Proving the ground-state spin of a seven-site cluster with nine bonds as a hopping varies

The seven sites have one orbital each, and the nine bonds are 1–2–3–4–5, 1–6, 2–4, 2–6, 2–7 and 3–5. The Hamiltonian is H = −t Σ hᵢⱼ + U Σ nᵢ↑nᵢ↓, where hᵢⱼ = Σσ (c†ᵢσ cⱼσ + h.c.) hops along a bond. Here t = −1 and U = 8, so energies are in units of |t|.

Let H(λ) be this Hamiltonian with the hopping on 1–6 multiplied by λ. E(S) is the finite model's lowest energy with four electrons and total spin S. Which spin is lowest at each point of 0.2 ≤ λ ≤ 0.6?

Lower bounds are rounded down, intervals where the spin is proved are rounded inwards, and those that contain a crossing outwards. Percentages come from the printed intervals.

Values on a grid prove nothing in between, but each E is a minimum of functions linear in λ, and so is concave. It therefore lies above the chord through any two lower bounds, between their points, and below the straight line ⟨H(λ)⟩ of any one trial state, whose slope is that state's hopping energy on the scaled bonds per unit λ. The lower bounds below come from verified Cholesky factorizations (the numbers of multiplets are 196 for S = 0 and 210 for S = 1; 0.1 s in all), and the lines from the lowest state at each point, rounded upwards.

λ | E(0) ≥ | line above E(0) | E(1) ≥ | line above E(1) | other spins ≥
0.2 | −4.4106 | −4.278 − 0.6623λ | −4.6607 | −4.7946 + 0.67λ | −4.1610
0.389 | −4.5397 | −4.2661 − 0.7031λ | −4.5393 | −4.7782 + 0.6145λ | −4.3010
0.42 | −4.5616 | −4.2636 − 0.7093λ | −4.5204 | −4.7744 + 0.605λ | −4.3246
0.5 | −4.6190 | −4.2564 − 0.725λ | −4.5753 | −4.2043 − 0.7417λ | −4.3862
0.6 | −4.6924 | −4.2463 − 0.7433λ | −4.6504 | −4.1945 − 0.7595λ | −4.4647

The lines above E(0) from λ = 0.5 and 0.6 meet at λ ≈ 0.5519, at a height of −4.6565. The nearest rival chord, under E(1), is at −4.6143 there and clears both ends too, so S = 0 on that whole interval. Between λ = 0.2 and 0.389, the chord under E(0) minus the line −4.7946 + 0.67λ above E(1) goes from 0.2500 to −0.00573, which gives S = 1 from 0.2 up to 0.384. The points were chosen one at a time, each near the middle of a long stretch that was still open. Using every interval's chords and the lines from its two ends, they decide this much:

point added | proved | share of the range left open
0.2 and 0.6 | S = 1 on (0.2, 0.381); S = 0 on (0.546, 0.6) | 41%
0.5 | S = 1 on (0.2, 0.383); S = 0 on (0.457, 0.6) | 19%
0.42 | S = 1 on (0.2, 0.388); S = 0 on (0.3895, 0.6) | 0.38%
0.389 | S = 1 on (0.2, 0.38858); S = 0 on (0.38878, 0.6) | 0.050%

The triplet and the singlet cross somewhere in 0.38858 ≤ λ ≤ 0.38878. At λ = 0.389 their lines' slopes are 0.6145 and −0.7031, so raising λ favours the singlet.